Stability against breakup of t p K⁻ K⁻

Four point charges move in continuous three-dimensional space, with H = Σ pᵢ²/2mᵢ + Σᵢ<ⱼ qᵢqⱼ/rᵢⱼ and ħ = 1. Particles 1 to 4 are t, p, K⁻, K⁻, with charges +1, +1, −1, −1 and masses 26.58, 8.88, 4.672, 4.672 in muon masses, so that energies are in muonic hartree. Only Coulomb forces act, and nothing decays. E is the bottom of the spectrum, at zero total momentum, with identical particles symmetric in space. Labels such as 13 name groups of particles. Is there a bound state, and by how much?

All bounds are rounded outwards (lower ones down, upper ones up), with T and the required −V rounded up. Percentages come from the printed numbers and, except the first trial function's, are rounded down.

By the HVZ theorem the continuum starts at the lowest breakup into two fragments. A trial energy proves binding only against lower bounds on those. A fragment with no attraction counts as 0, and a pair with attraction −g/r and ν = 1/mᵢ + 1/mⱼ has −g²/(2ν). Triples are bounded below by a verified local energy (Barta) or by their pairs. Upper bounds come from Gaussians or from their own breakups. Rounded outwards:
13 (t K⁻), 14: g = 1, ν = 1/26.58 + 1/4.672, energy [−1.9868, −1.9867]
23 (p K⁻), 24: g = 1, ν = 1/8.88 + 1/4.672, energy [−1.5307, −1.5306]
123 (t p K⁻), 124: [−1.9954, −1.9879], at least 0.055% below its pair 13
134 (t K⁻ K⁻): [−2.0946, −2.0824], at least 4.8% below its pair 13
234 (p K⁻ K⁻): [−1.6115, −1.5997], at least 4.5% below its pair 23

The breakups, up to symmetry, are:
fragments | their charges | energy
13 + 24 | 0, 0 | [−3.5175, −3.5173]
134 + 2 | −1, +1 | [−2.0946, −2.0824]
123 + 4 | +1, −1 | [−1.9954, −1.9879]
234 + 1 | −1, +1 | [−1.6115, −1.5997]
12 + 34 | +2, −2 | 0
The lowest is 13 + 24.

A first trial function is exp(−Σ aᵢⱼrᵢⱼ²), with a₁₃ = a₁₄ = 2.0, a₂₃ = a₂₄ = 1.1 and the rest zero. Its kinetic energy is (3/2)Σaν ≈ (3/2)(2 × 2.0 × 0.2517 + 2 × 1.1 × 0.3267) ≈ 2.59. Each ⟨1/r⟩ is √(8/(πΩ)), where Ω is the pair's resistance in a network of conductances aᵢⱼ: Ω₁₂ = 0.7045, Ω₁₃ = Ω₁₄ = 0.4113, Ω₂₃ = Ω₂₄ = 0.6158, Ω₃₄ = 0.6452. The potential energy is 1.901 − 2 × 2.488 − 2 × 2.034 + 1.987 ≈ −5.16. The total, about −2.57, is 27% short of −3.5175.

Sums of such Gaussians, symmetrized and with every aᵢⱼ locally optimized as a random search adds terms, under a growing cap on their widths, give in ball arithmetic the upper bounds U. Margins are relative, and rounded down.
Gaussians | U | margin below −3.5175 | seconds
1 | −3.00 | −14.8% | 0.03
3 | −3.44 | −2.21% | 0.08
8 | −3.61 | 2.62% | 0.3
20 | −3.6671 | 4.25% | 0.9
60 | −3.6780 | 4.56% | 2.6
200 | −3.6790 | 4.59% | 13

U first passes −3.5175 with eight Gaussians. The system is bound, by at least 0.161. A separate comparison with the clamped-nuclei curve of H₂ gives E ≥ −4.173, so the binding energy is at most 0.656.

In the last trial state (⟨1/r⟩ is rounded so as to raise the energy, and ⟨r⟩ is uncertified):
pairs | qᵢqⱼ | ⟨1/r⟩ | ⟨r⟩ | ⟨r⟩ of the pair alone
12 | +1 | 1.7092 | 0.738 | –
13, 14 | −1 | 2.9526 | 0.554 | 0.377
23, 24 | −1 | 2.3986 | 0.638 | 0.490
34 | +1 | 1.6354 | 0.805 | –
Its potential energy is thus V ≤ −7.3578, and its kinetic energy is found to be T ≤ 9.0944/m₁ + 5.2427/m₂ + 6.4158/m₃ + 6.4158/m₄. For other masses the same state, best dilated, gives E ≤ −V²/(4T). That proves binding if it's below each breakup whose fragments don't have opposite charges, since a 1/r tail binds any that do. For example:
change | T | E ≤ | those breakups ≥ | verdict
m₁ × 0.8 | 3.7646 | −3.595 | −3.446 (13 + 24) | bound
m₁ × 1.25 | 3.6107 | −3.748 | −3.579 (13 + 24) | bound
m₂ × 0.8 | 3.8267 | −3.536 | −3.396 (13 + 24) | bound
m₂ × 1.25 | 3.5610 | −3.800 | −3.631 (13 + 24) | bound
m₃ × 0.8 | 4.0224 | −3.364 | −3.303 (14 + 23) | bound
m₃ × 1.25 | 3.4044 | −3.975 | −3.925 (13 + 24) | bound
m₃ and m₄ × 0.8 | 4.3657 | −3.100 | −2.954 (13 + 24) | bound
m₃ and m₄ × 1.25 | 3.1298 | −4.324 | −4.156 (13 + 24) | bound
At the original masses it's enough that −V ≥ 7.1948 > √(4 × 3.6791 × 3.5175). The repulsions add up to at most 3.345 and can only raise thresholds, so they could all be 4.8% stronger.

Suppose that only one level of the trial state's symmetry lay below ρ = −3.5175, which isn't proved. With the state's variance of 0.255 and ρ − U ≥ 0.161, Temple's inequality would give E ≥ −3.679008 − 0.255/0.161 ≥ −5.27, no better than −4.173. A further calculation, which weights the residual by the inverse kinetic energy (Lehmann and Goerisch), would give −3.68070. Without the hypothesis, this shows only that some level lies between that value and ρ.